Effective mass along ∇x from the ground state's density, in a square lattice with plane group p4mm

In the infinite continuum, H = −∇² + (∇²√ρ)/√ρ has ground state √ρ, where

ρ = 1 + 0.4 C₁ − 0.4 C₂
C₁ = cos x cos y
C₂ = cos 2x cos y + cos x cos 2y

For small k along ∇x the lowest band is φ|k|². Bound φ = m/m*, which is also a mean-field condensate's superfluid fraction at this density.

Bounds are rounded outwards (lower ones down, upper ones up). Percentages come from the printed numbers.

For periodic u, the state √ρ exp(iκ(x + u)) has energy κ²J, where J = ⟨ρ|∇(x + u)|²⟩ is a mean over the cell. The best u is exact to order κ², so φ = min J. Subdivision and a term-by-term estimate prove 0.39 ≤ ρ ≤ 2.2, so φ ≥ 0.39. By Cauchy–Schwarz, any conserved current also gives a lower bound. A uniform one gives φ ≥ 1/⟨1/ρ⟩ ≥ 0.87, and straight streamlines (Leggett) the mean of each line's harmonic mean, φ ≥ 0.88. At fixed x, ρ averages to 1, so no u(x) improves on φ ≤ 1.

Any u has a residual r = ∇·ρ∇(x + u), and correcting it would lower J by exactly ⟨r (−∇·ρ∇)⁻¹ r⟩. Replacing ρ there by its extremes puts the minimum between J − R/0.39 and J − R/2.2, where R = ⟨r (−∇²)⁻¹ r⟩. These 15 waves are needed, with −∇²f = tf:

wave | t | mean square
f₁ = sin x cos y | 2 | 1/4
f₂ = sin 2x cos y | 5 | 1/4
f₃ = sin x cos 2y | 5 | 1/4
f₄ = sin x | 1 | 1/2
f₅ = sin 2x | 4 | 1/2
f₆ = sin 2x cos 2y | 8 | 1/4
f₇ = sin 3x | 9 | 1/2
f₈ = sin 3x cos y | 10 | 1/4
f₉ = sin x cos 3y | 10 | 1/4
f₁₀ = sin 3x cos 2y | 13 | 1/4
f₁₁ = sin 2x cos 3y | 13 | 1/4
f₁₂ = sin 4x | 16 | 1/2
f₁₃ = sin 3x cos 3y | 18 | 1/4
f₁₄ = sin 4x cos 2y | 20 | 1/4
f₁₅ = sin 2x cos 4y | 20 | 1/4

∇x·∇C₁ = −f₁ and ∇x·∇C₂ = −2 f₂ − f₃. So u = 0 has r = −0.4 f₁ + 0.8 f₂ + 0.4 f₃ and R = 0.4²×(1/4)/2 + 0.8²×(1/4)/5 + 0.4²×(1/4)/5 ≈ 0.06000, giving 0.846 ≤ φ ≤ 0.973, which gains nothing from below. Next vary u in f₁, f₂ and f₃.

−∇·(C₁∇f₁) = (1/2) f₅ + f₆
−∇·(C₂∇f₁) = (1/4) f₂ − (1/4) f₃ + (1/4) f₄ + (3/4) f₇ + (5/4) f₁₀ + (5/4) f₁₁
−∇·(C₁∇f₂) = f₃ + (1/2) f₄ + (3/2) f₇ + 2 f₁₀
−∇·(C₂∇f₂) = (1/4) f₁ + (5/4) f₈ + (5/4) f₉ + 2 f₁₂ + (9/4) f₁₃ + (5/2) f₁₄
−∇·(C₁∇f₃) = f₂ + 2 f₁₁
−∇·(C₂∇f₃) = −(1/4) f₁ + (1/2) f₅ + (5/4) f₈ − (5/4) f₉ + (9/4) f₁₃ + (5/2) f₁₅

With coefficients c₁, c₂ and c₃, J = 1 + 0.2 c₁ − 0.4 c₂ − 0.2 c₃ + 0.5 c₁² − 0.05 c₁c₂ + 0.05 c₁c₃ + 1.25 c₂² + 0.2 c₂c₃ + 1.25 c₃². Near its minimum, u = −0.2 f₁ + 0.15 f₂ + 0.07 f₃ has J ≈ 0.9432 and
r = 0.008 f₁ + 0.002 f₂ + 0.01 f₃ − 0.05 f₄ + 0.054 f₅ + 0.08 f₆ − 0.15 f₇ + 0.11 f₈ + 0.04 f₉ − 0.22 f₁₀ − 0.156 f₁₁ + 0.12 f₁₂ + 0.198 f₁₃ + 0.15 f₁₄ + 0.07 f₁₅.
Then R ≈ 0.00616 (its largest parts being 20% from f₇, 20% from f₄ and 15% from f₁₀), so 0.927 ≤ φ ≤ 0.941. The best u has the symmetry of ∇x·∇ρ, and all such waves up to a cutoff give:

symmetrized waves in u | J ≤ | φ ≥ | φ ≤ | width/(1 − φ) | time
5 with t ≤ 5 | 0.9415 | 0.9303 | 0.9396 | 15% | 1 ms
11 with t ≤ 13 | 0.9387 | 0.9352 | 0.9381 | 4.6% | 1 ms
25 with t ≤ 32 | 0.93720 | 0.93704 | 0.93718 | 0.22% | 0.9 ms
56 with t ≤ 72 | 0.9371328 | 0.9371304 | 0.9371324 | 0.0032% | 1 ms
124 with t ≤ 157 | 0.93713177 | 0.93713175 | 0.93713177 | 3.2×10⁻⁵% | 2 ms

So 1.06708579 ≤ m*/m ≤ 1.06708582. Second order in ρ − 1 gives 1 − 0.06000, which is provably too high, by about 4.6% of 1 − φ.

Changing the modulation gives:

ρ | second order | certified φ
1 + 0.2 C₁ − 0.2 C₂ | 0.9850 | [0.9850, 0.9851]
1 − 0.2 C₁ + 0.2 C₂ | 0.9850 | [0.9839, 0.9840]
1 − 0.4 C₂ | 0.9600 | [0.9575, 0.9576]
1 + 0.4 C₁ | 0.9800 | [0.9795, 0.9796]